A ground-state mean from energy bounds: the transverse-field Ising model on a graph of five sites and six bonds

Each site has a spin ½ with Pauli matrices X, Y, Z, and a string is a product of these. Enclose ⟨O⟩ in any ground state, for
  (a) H = −2Z₁Z₂ − 2Z₁Z₃ − 2Z₂Z₃ − 2Z₂Z₄ − 2Z₃Z₄ − 2Z₃Z₅ − X₁ − X₂ − X₃ − X₄ − X₅
    O = Z₂Z₄
  (b) H = −3Z₁Z₂ − 3Z₁Z₃ − 3Z₂Z₃ − 3Z₂Z₄ − 3Z₃Z₄ − Z₃Z₅ − 2X₁ − 2X₂ − 2X₃ − 2X₄ − 5X₅
    O = X₁ + X₂ + X₃ + X₄ + X₅
  (c) H = −3Z₁Z₂ − 3Z₁Z₃ − Z₂Z₃ − 3Z₂Z₄ − 3Z₃Z₄ + Z₃Z₅ − X₁ − X₂ − X₃ − X₄ − X₅
    O = Z₁Z₂ + Z₁Z₃ + Z₂Z₃ + Z₂Z₄ + Z₃Z₄ − Z₃Z₅

Bounds are rounded outwards (lower ones down, upper ones up). Percentages come from the rounded numbers as printed.

(a) For an upper bound, take these blocks side by side (unnormalized, with Z = 1 on ↑):
  7|↑↑⟩ + |↑↓⟩ + |↓↑⟩ on sites 1 and 2, with ⟨X₁⟩ = ⟨X₂⟩ = 14/51, ⟨Z₁⟩ = ⟨Z₂⟩ = 49/51, ⟨Z₁Z₂⟩ = 47/51
  7|↑↑⟩ + |↑↓⟩ on sites 3 and 4, with ⟨X₃⟩ = 0, ⟨Z₃⟩ = 1, ⟨X₄⟩ = 7/25, ⟨Z₄⟩ = ⟨Z₃Z₄⟩ = 24/25
  4|↑⟩ + |↓⟩ on site 5, with ⟨X₅⟩ = 8/17, ⟨Z₅⟩ = 15/17
A term's mean is the product of its parts' means in the blocks. This gives ⟨H⟩ = −2·(47/51) − 2·(49/51) − 2·(49/51) − 2·(49/51)·(24/25) − 2·(24/25) − 2·(15/17) − 14/51 − 14/51 − 7/25 − 8/17 = −5319/425 ≤ −12.5152.

If K = H + λO has ⟨K⟩ ≥ L in every state, then in a ground state λ⟨O⟩ is at least L minus the trial energy.

For λ = 2, K = −2Z₁Z₂ − 2Z₁Z₃ − 2Z₂Z₃ − 2Z₃Z₄ − 2Z₃Z₅ − X₁ − X₂ − X₃ − X₄ − X₅. On any set of mutually anticommuting strings P, Σ⟨P⟩² ≤ 1, because the operator Σ⟨P⟩P has the mean Σ⟨P⟩² and squares to that same number. These inequalities can be added with weights. The weighted sets
  1 × {Z₁Z₂, X₁}
  1 × {Z₁Z₃, X₃}
  1 × {Z₂Z₃, X₂}
  1 × {Z₃Z₄, X₄}
  1 × {Z₃Z₅, X₅}
add up to ⟨Z₁Z₂⟩² + ⟨Z₁Z₃⟩² + ⟨Z₂Z₃⟩² + ⟨Z₃Z₄⟩² + ⟨Z₃Z₅⟩² + ⟨X₁⟩² + ⟨X₂⟩² + ⟨X₃⟩² + ⟨X₄⟩² + ⟨X₅⟩² ≤ 5. By Cauchy–Schwarz, with each squared coupling divided by its coefficient in that sum,
  ⟨K⟩² ≤ 5·(4 + 4 + 4 + 4 + 4 + 1 + 1 + 1 + 1 + 1) = 125,
so ⟨O⟩ ≥ (−√125 + 12.5152)/2 ≥ 0.667.

From above we keep the trivial ⟨O⟩ ≤ 1.

Hence 0.667 ≤ ⟨O⟩ ≤ 1.000, which is 17% of [−1, 1]. Numerically (uncertified) ⟨O⟩ ≈ 0.953.

(b) For an upper bound, take these blocks side by side:
  7|↑↑⟩ + |↑↓⟩ + |↓↑⟩ on sites 1 and 2, with ⟨X₁⟩ = ⟨X₂⟩ = 14/51, ⟨Z₁⟩ = ⟨Z₂⟩ = 49/51, ⟨Z₁Z₂⟩ = 47/51
  7|↑↑⟩ + |↑↓⟩ + |↓↑⟩ on sites 3 and 4, with ⟨X₃⟩ = ⟨X₄⟩ = 14/51, ⟨Z₃⟩ = ⟨Z₄⟩ = 49/51, ⟨Z₃Z₄⟩ = 47/51
  5|↑⟩ + 4|↓⟩ on site 5, with ⟨X₅⟩ = 40/41, ⟨Z₅⟩ = 9/41
This gives ⟨H⟩ = −3·(47/51) − 3·(49/51)·(49/51) − 3·(49/51)·(49/51) − 3·(49/51)·(49/51) − 3·(47/51) − (49/51)·(9/41) − 2·(14/51) − 2·(14/51) − 2·(14/51) − 2·(14/51) − 5·(40/41) ≤ −21.1224.

For λ = 3/2, K = −3Z₁Z₂ − 3Z₁Z₃ − 3Z₂Z₃ − 3Z₂Z₄ − 3Z₃Z₄ − Z₃Z₅ − (1/2)X₁ − (1/2)X₂ − (1/2)X₃ − (1/2)X₄ − (7/2)X₅. The weighted sets
  4 × {Z₁Z₂, X₁}
  1 × {Z₁Z₃, X₁}
  3 × {Z₁Z₃, X₃}
  4 × {Z₂Z₃, X₂}
  1 × {Z₂Z₄, X₂}
  3 × {Z₂Z₄, X₄}
  2 × {Z₃Z₄, X₃}
  2 × {Z₃Z₄, X₄}
  5 × {Z₃Z₅, X₅}
add up to 4⟨Z₁Z₂⟩² + 4⟨Z₁Z₃⟩² + 4⟨Z₂Z₃⟩² + 4⟨Z₂Z₄⟩² + 4⟨Z₃Z₄⟩² + 5⟨Z₃Z₅⟩² + 5⟨X₁⟩² + 5⟨X₂⟩² + 5⟨X₃⟩² + 5⟨X₄⟩² + 5⟨X₅⟩² ≤ 25. By Cauchy–Schwarz,
  ⟨K⟩² ≤ 25·(9/4 + 9/4 + 9/4 + 9/4 + 9/4 + 1/5 + (1/4)/5 + (1/4)/5 + (1/4)/5 + (1/4)/5 + (49/4)/5) = 705/2,
so ⟨O⟩ ≥ (−√(705/2) + 21.1224)/(3/2) ≥ 1.564.

For λ = −2, K = −3Z₁Z₂ − 3Z₁Z₃ − 3Z₂Z₃ − 3Z₂Z₄ − 3Z₃Z₄ − Z₃Z₅ − 4X₁ − 4X₂ − 4X₃ − 4X₄ − 7X₅. The weighted sets
  4 × {Z₁Z₂, X₁}
  1 × {Z₁Z₃, X₁}
  3 × {Z₁Z₃, X₃}
  4 × {Z₂Z₃, X₂}
  1 × {Z₂Z₄, X₂}
  3 × {Z₂Z₄, X₄}
  2 × {Z₃Z₄, X₃}
  2 × {Z₃Z₄, X₄}
  6 × {Z₃Z₅, X₅}
add up to 4⟨Z₁Z₂⟩² + 4⟨Z₁Z₃⟩² + 4⟨Z₂Z₃⟩² + 4⟨Z₂Z₄⟩² + 4⟨Z₃Z₄⟩² + 6⟨Z₃Z₅⟩² + 5⟨X₁⟩² + 5⟨X₂⟩² + 5⟨X₃⟩² + 5⟨X₄⟩² + 6⟨X₅⟩² ≤ 26. By Cauchy–Schwarz,
  ⟨K⟩² ≤ 26·(9/4 + 9/4 + 9/4 + 9/4 + 9/4 + 1/6 + 16/5 + 16/5 + 16/5 + 16/5 + 49/6) = 25259/30,
so ⟨O⟩ ≤ (√(25259/30) − 21.1224)/2 ≤ 3.948.

Hence 1.564 ≤ ⟨O⟩ ≤ 3.948, which is 24% of [−5, 5]. Numerically ⟨O⟩ ≈ 2.251.

(c) For an upper bound, take these blocks side by side:
  7|↑↑↑⟩ + |↑↑↓⟩ + |↓↑↑⟩ on sites 1, 3 and 4, with ⟨X₁⟩ = ⟨X₄⟩ = 14/51, ⟨Z₁⟩ = ⟨Z₄⟩ = ⟨Z₁Z₃⟩ = ⟨Z₃Z₄⟩ = 49/51, ⟨X₃⟩ = 0, ⟨Z₃⟩ = 1
  |↑⟩ on site 2, with ⟨X₂⟩ = 0, ⟨Z₂⟩ = 1
  |↑⟩ + 2|↓⟩ on site 5, with ⟨X₅⟩ = 4/5, ⟨Z₅⟩ = −3/5
This gives ⟨H⟩ = −3·(49/51) − 3·(49/51) − 1 − 3·(49/51) − 3·(49/51) − 3/5 − 14/51 − 14/51 − 4/5 = −3692/255 ≤ −14.4784.

For λ = 1, K = −2Z₁Z₂ − 2Z₁Z₃ − 2Z₂Z₄ − 2Z₃Z₄ − X₁ − X₂ − X₃ − X₄ − X₅. The weighted sets
  2 × {Z₁Z₂, X₂}
  2 × {Z₁Z₃, X₁}
  2 × {Z₂Z₄, X₄}
  2 × {Z₃Z₄, X₃}
  1 × {X₅}
add up to 2⟨Z₁Z₂⟩² + 2⟨Z₁Z₃⟩² + 2⟨Z₂Z₄⟩² + 2⟨Z₃Z₄⟩² + 2⟨X₁⟩² + 2⟨X₂⟩² + 2⟨X₃⟩² + 2⟨X₄⟩² + ⟨X₅⟩² ≤ 9. By Cauchy–Schwarz,
  ⟨K⟩² ≤ 9·(4/2 + 4/2 + 4/2 + 4/2 + 1/2 + 1/2 + 1/2 + 1/2 + 1) = 99,
so ⟨O⟩ ≥ (−√99 + 14.4784) ≥ 4.528.

For λ = −4, K = −7Z₁Z₂ − 7Z₁Z₃ − 5Z₂Z₃ − 7Z₂Z₄ − 7Z₃Z₄ + 5Z₃Z₅ − X₁ − X₂ − X₃ − X₄ − X₅. The weighted sets
  3 × {Z₁Z₂, X₁}
  1 × {Z₁Z₃, X₁}
  2 × {Z₁Z₃, X₃}
  2 × {Z₂Z₃, X₂}
  1 × {Z₂Z₄, X₂}
  2 × {Z₂Z₄, X₄}
  1 × {Z₃Z₄, X₃}
  2 × {Z₃Z₄, X₄}
  2 × {Z₃Z₅, X₅}
add up to 3⟨Z₁Z₂⟩² + 3⟨Z₁Z₃⟩² + 2⟨Z₂Z₃⟩² + 3⟨Z₂Z₄⟩² + 3⟨Z₃Z₄⟩² + 2⟨Z₃Z₅⟩² + 4⟨X₁⟩² + 3⟨X₂⟩² + 3⟨X₃⟩² + 4⟨X₄⟩² + 2⟨X₅⟩² ≤ 16. By Cauchy–Schwarz,
  ⟨K⟩² ≤ 16·(49/3 + 49/3 + 25/2 + 49/3 + 49/3 + 25/2 + 1/4 + 1/3 + 1/3 + 1/4 + 1/2) = 1472,
so ⟨O⟩ ≤ (√1472 − 14.4784)/4 ≤ 5.973.

Hence 4.528 ≤ ⟨O⟩ ≤ 5.973, which is 12% of [−6, 6]. Numerically ⟨O⟩ ≈ 5.575.